Quantum Max Cut on a graph with 8 vertices and 16 edges

On 8 qubits, hᵢⱼ = (1 − SWAPᵢⱼ)/2 projects on a singlet. Bound the top eigenvalue λ of Σ hᵢⱼ over the 16 edges 1–2, 1–5, 1–7, 2–3, 2–7, 2–8, 3–4, 3–5, 3–6, 4–5, 4–7, 5–6, 5–8, 6–7, 6–8, 7–8.

Bounds are rounded outwards (lower ones down, upper ones up). Percentages come from the printed bounds, and the share of λ that the matching achieves is rounded down.

Any state's score bounds λ from below. A maximum cut, {1,3,7,8} | {2,4,5,6}, misses 1–7, 4–5, 5–6, 7–8, and scores 12/2 as a product state. Singlets on the matching 1–7, 2–8, 3–6, 4–5 leave 1/4 on the other edges, and score 4 + 12/4 = 7.

From above, a star of d edges has Σh ≤ (d+1)/2, so the positive parts of 2⟨h⟩ − 1 form a fractional matching. Its dual, yᵢ + yⱼ ≥ 1 with y = 1/2 on every vertex, gives λ ≤ (16 + 4)/2 = 10.

Squares of Hermitian operators are nonnegative, and expand by h² = h and {hᵢⱼ, hᵢₖ} = (hᵢⱼ + hᵢₖ − hⱼₖ)/2. Images are under (1 4)(2 3)(5 7)(6 8).
  (9 − 4h₁₂ − 5(h₁₅ + h₁₇))² = 81 − 36h₁₂ − 42.5(h₁₅ + h₁₇) − 10(h₂₅ + h₂₇) − 12.5h₅₇, weight 8, 2 images
  (8 − 4(h₁₂ + h₂₈) − 3(h₂₃ + h₂₇))² = 64 − 28(h₁₂ + h₂₈) − 22.5(h₂₃ + h₂₇) − 6(h₁₃ + h₁₇ + h₃₈ + h₇₈) − 8h₁₈ − 4.5h₃₇, weight 20, 2 images
  (9 − 4(h₁₅ + h₅₈) − 2h₃₅ − 3(h₄₅ + h₅₆))² = 81 − 32(h₁₅ + h₅₈) − 18h₃₅ − 25.5(h₄₅ + h₅₆) − 4(h₁₃ + h₃₈) − 6(h₁₄ + h₁₆ + h₄₈ + h₆₈) − 8h₁₈ − 3(h₃₄ + h₃₆) − 4.5h₄₆, weight 17, 2 images
  (8 − 4(h₂₈ + h₆₈) − 3(h₅₈ + h₇₈))² = 64 − 28(h₂₈ + h₆₈) − 22.5(h₅₈ + h₇₈) − 6(h₂₅ + h₂₇ + h₅₆ + h₆₇) − 8h₂₆ − 4.5h₅₇, weight 10, 2 images
  (3 − 2(h₅₆ + h₅₈ + h₆₈))² = 9 − 6(h₅₆ + h₅₈ + h₆₈), weight 11, 2 images
The weighted sum is ≥ 0, with constant 2×8×81 + 2×20×64 + 2×17×81 + 2×10×64 + 2×11×9 = 8088. Dropping non-edges, each coefficient of −h should reach 896:
  1–2, 3–4: 8×36 + 20×28 + 17×3 = 899
  1–5, 4–7: 8×42.5 + 17×32 = 884, short by 12 each
  1–7, 4–5: 8×42.5 + 20×6 + 17×25.5 = 893.5, short by 2.5 each
  2–3: 2×20×22.5 = 900
  2–7, 3–5: 8×10 + 20×22.5 + 17×18 + 10×6 = 896
  2–8, 3–6: 20×28 + 17×3 + 10×28 = 891, short by 5 each
  5–6, 7–8: 20×6 + 17×25.5 + 10×6 + 10×22.5 + 11×6 = 904.5
  5–8, 6–7: 17×32 + 10×22.5 + 10×6 + 11×6 = 895, short by 1 each
  6–8: 2×17×6 + 2×10×28 + 2×11×6 = 896
Since h ≤ 1, λ ≤ (8088 + 41)/896 < 9.0726.

Diagonalization certifies 8.45739 ≤ λ ≤ 8.45740. Measured from the lower end, the stars are 18% off and these squares 7.3%. At level k of a hierarchy, a semidefinite program finds the best sum of squares of degree-k polynomials in Paulis or swaps:
  Pauli level 1 (16 moments): λ ≤ 11.6240, 37% off
  swap level 1 (130 moments): λ ≤ 8.4928, 0.42% off
  Pauli level 2 (130 moments): λ ≤ 8.4654, 0.095% off
  swap level 1 plus products of two edges (361 moments, 0.6 s): λ ≤ 8.45740, <0.001% off

Uncertified ⟨h⟩ at swap level 1 (in brackets, the top eigenstate), for one edge of each symmetry class: 0.55 (0.58) on 1–2, 0.73 (0.76) on 1–5, 0.53 (0.51) on 1–7, 0.58 (0.53) on 2–3, 0.28 (0.26) on 2–7, 0.76 (0.76) on 2–8, 0.30 (0.31) on 5–6, 0.57 (0.53) on 5–8, 0.48 (0.52) on 6–8. The relaxation puts 7.546 on the 21 pairs within {1,2,3,5,6,7,8}, where a total spin ≥ 1/2 allows (7 − 1)(7 + 3)/8 = 7.5. That constraint with its symmetry images gives 8.4804, closing 35% of the gap.

Total spin 4 scores 0. For each lower total spin S, the top eigenvalue, and its bound from swap level 1 with ⟨hS²⟩ = S(S+1)⟨h⟩ imposed:
  S = 3, irrep [7,1], dimension 8 − 1 = 7: 3.5; bound 3.501
  S = 2, irrep [6,2], dimension 28 − 8 = 20: 6.154; bound 6.206
  S = 1, irrep [5,3], dimension 56 − 28 = 28: 7.908; bound 7.949
  S = 0, irrep [4,4], dimension 70 − 56 = 14: 8.457; bound 8.473
Only S = 0 has a bound reaching λ.

By the printed squares alone, the matching achieves 7/9.0726 ≥ 77.1% of λ.